Casimir inequalities for the spin-(1, ½) Heisenberg cross-coupled ladder

Each cell n ∈ ℤ has spins aₙ and bₙ of lengths 1 and ½ (ħ = 1), and

H = Σₙ [4 (aₙ·aₙ₊₁ + bₙ·bₙ₊₁) + aₙ·bₙ + 3 (aₙ·bₙ₊₁ + bₙ·aₙ₊₁)].

Bound the ground-state energy per cell, e, in exact rationals by adding angular momenta.

Bounds and percentage ranges are rounded outwards (lower ends down, upper ends up), but a fraction's decimal after ≈ is rounded to the nearest. The gap and percentages come from the printed bounds.

Averaged over n, let x = ⟨aₙ·aₙ₊₁⟩, y = ⟨bₙ·bₙ₊₁⟩, z = ⟨aₙ·bₙ⟩ and u = ⟨aₙ·bₙ₊₁ + bₙ·aₙ₊₁⟩/2, so that e = 4x + 4y + z + 6u. A block here is two groups of spins, with one coupling inside each and one between them. The pairs in a group of total length A add up to [A(A + 1) − Σs(s + 1)]/2, and groups of lengths A ≥ B have a scalar product in [−B(A + 1), AB]. A block's lowest level, averaged over its images under the lattice's symmetries, is a linear inequality on the means, and a linear program combines these.

Single bonds give x ≥ −2, y ≥ −3/4, z ≥ −1 and u ≥ −1, so e ≥ −8 − 3 − 1 − 6 = −18.

Blocks of three spins:
- a₂·(a₁ + a₃) ≥ −1×(2 + 1), so x ≥ −3/2 (the last optimum had −2).
- b₂·(b₁ + b₃) ≥ −½×(1 + 1), so y ≥ −1/2 (was −3/4).
- With a₂ + b₂ of length ½ or 3/2, 3 b₁·(a₂ + b₂) + a₂·b₂ is at least −9/4 − 1 = −13/4 or −15/4 + 1/2 = −13/4, so 3y + z + 3u ≥ −13/4 (was −25/4).
- b₂·(a₁ + a₃) ≥ −½×(2 + 1), so u ≥ −3/4 (was −1).
Then e = 4x + y + (3y + z + 3u) + 3u ≥ −6 − 1/2 − 13/4 − 9/4 = −12. An optimal point is x = −3/2, y = −1/2, z = 1/2, u = −3/4.

Blocks of four spins:
- With a₂ + b₂ of length ½ or 3/2, (a₁ + a₃)·(a₂ + b₂) + 2 a₂·b₂ is at least −3/2 − 2 = −7/2 or −9/2 + 1 = −7/2, so x + z + u ≥ −7/4.
- a₂·(a₁ + b₁ + a₃) ≥ −1×(5/2 + 1), so 2x + u ≥ −7/2 (was −15/4).
- b₂·(a₁ + b₁ + a₃) ≥ −½×(5/2 + 1), so y + 2u ≥ −7/4 (was −2).
- b₂·(b₁ + a₃ + b₃) ≥ −½×(2 + 1), so 2y + u ≥ −3/2 (was −7/4).
Then e = (x + z + u) + (3/2)(2x + u) + (y + 2u) + (3/2)(2y + u) ≥ −7/4 − 21/4 − 7/4 − 9/4 = −11. An optimal point is x = −17/12, y = −5/12, z = 1/3, u = −2/3.

Blocks of five spins:
- With a₂ + b₂ of length ½ or 3/2, 3 (a₂ + b₂)·(a₁ + b₁ + a₃) + 7 a₂·b₂ is at least −21/4 − 7 = −49/4 or −63/4 + 7/2 = −49/4, so 6x + 3y + 7z + 9u ≥ −49/4 (was −161/12).
- b₂·(a₁ + b₁ + a₃ + b₃) ≥ −½×(3 + 1), so y + u ≥ −1 (was −13/12).
Then e = (1/7)(6x + 3y + 7z + 9u) + (11/7)(2x + u) + (19/7)(y + u) + (3/7)(2y + u) ≥ −7/4 − 11/2 − 19/7 − 9/14 = −297/28 ≈ −10.6071. An optimal point is x = −3/2, y = −1/2, z = 11/28, u = −1/2.

Blocks of six spins:
- With a₂ + b₂ of length ½ or 3/2, 3 (a₂ + b₂)·(a₁ + b₁ + a₃ + b₃) + 8 a₂·b₂ is at least −6 − 8 = −14 or −18 + 4 = −14, so 3x + 3y + 4z + 6u ≥ −7 (was −52/7).
Then e = (1/4)(3x + 3y + 4z + 6u) + (13/8)(2x + u) + (5/2)(y + u) + (3/8)(2y + u) ≥ −7/4 − 91/16 − 5/2 − 9/16 = −21/2 = −10.5. An optimal point is x = −3/2, y = −1/2, z = 1/2, u = −1/2.

All two-group blocks of up to six among seven consecutive spins (ordered a₁, b₁, a₂, …), with 10 unknowns, stay at −21/2.

From above, take products of blocks in which two groups at full length are coupled to their least total spin. The projection theorem gives the moments, and a bond between blocks has their product. Periods of 1, 2, 3 and 4 cells were searched.
- Single spins, repeated every two cells: point a₁, b₁ up and a₂, b₂ down. Then x = −1, y = −1/4, z = 1/2 and u = −1/2, so e ≤ −15/2 = −7.5.
- Pairs: nothing lower was found.
- Up to four spins, repeated every four cells: couple a₁ + b₁ + a₃ (spin 5/2) with a₂ to total spin 3/2, pointing up, so that, for example, ⟨b₁·a₂⟩ = −7/10, ⟨a₁·a₂⟩ = −7/5, ⟨bᶻ₁⟩ = 21/50, ⟨aᶻ₁⟩ = 21/25 and ⟨aᶻ₂⟩ = −3/5; couple b₂ + a₄ + b₄ (spin 2) with b₃ to total spin 3/2, pointing down, so that, for example, ⟨b₃·a₄⟩ = −3/4, ⟨b₂·b₃⟩ = −3/8, ⟨aᶻ₄⟩ = −9/10, ⟨bᶻ₂⟩ = −9/20 and ⟨bᶻ₃⟩ = 3/10. Then x = (−2×7/5 − 2×189/250)/4 = −539/500, y = (−2×189/1000 − 2×3/8)/4 = −141/500, z = (2×1/2 + 27/100 + 63/250)/4 = 761/2000 and u = (−7/10 − 5×189/500 − 3/4 − 9/50)/8 = −11/25, so e ≤ −15399/2000 = −7.6995.

Numerically, weighted clusters of 10 spins certify e ≥ −9.843 (3 s for the best cluster tried), and a matrix-product state of bond dimension 32 certifies e ≤ −9.588 (0.9 s). The gap between the rational bounds −21/2 and −15399/2000 is 2.80, about 29% of |e| ≈ 9.588. By the numerical bounds, the rational lower bound's own error is 23 to 33% of that gap.

The matrix-product state has x = −1.290, y = −0.344, z = 0.494 and u = −0.591 (uncertified). Its excess over −21/2, which includes its own error, is the sum of each inequality's slack times its multiplier:

inequality | slack | multiplier | product
3x + 3y + 4z + 6u ≥ −7 | 0.528 | 1/4 | 0.132
2x + u ≥ −7/2 | 0.329 | 13/8 | 0.535
y + u ≥ −1 | 0.065 | 5/2 | 0.163
2y + u ≥ −3/2 | 0.221 | 3/8 | 0.083

These products, from the rounded means, add up to 0.913.

With coupling J on the u bonds, e = 4x + 4y + z + 2Ju. Other blocks then matter too:
- a₂·(a₁ + b₂ + a₃) ≥ −1×(5/2 + 1), so 2x + z ≥ −7/2.
- a₂·(a₁ + b₁ + a₃ + b₃) ≥ −1×(3 + 1), so x + u ≥ −2.

J | optimal x, y, z, u | e ≥
0 to 1/2 | −3/2, −1/2, −1/2, 1/4 | −17/2 + (1/2)J
1/2 to 3/4 | −3/2, −1/2, −1/4, 0 | −33/4
3/4 to 4 | −3/2, −1/2, 1/2, −1/2 | −15/2 − J
4 to 16 | −5/4, −1/4, 1/2, −3/4 | −11/2 − (3/2)J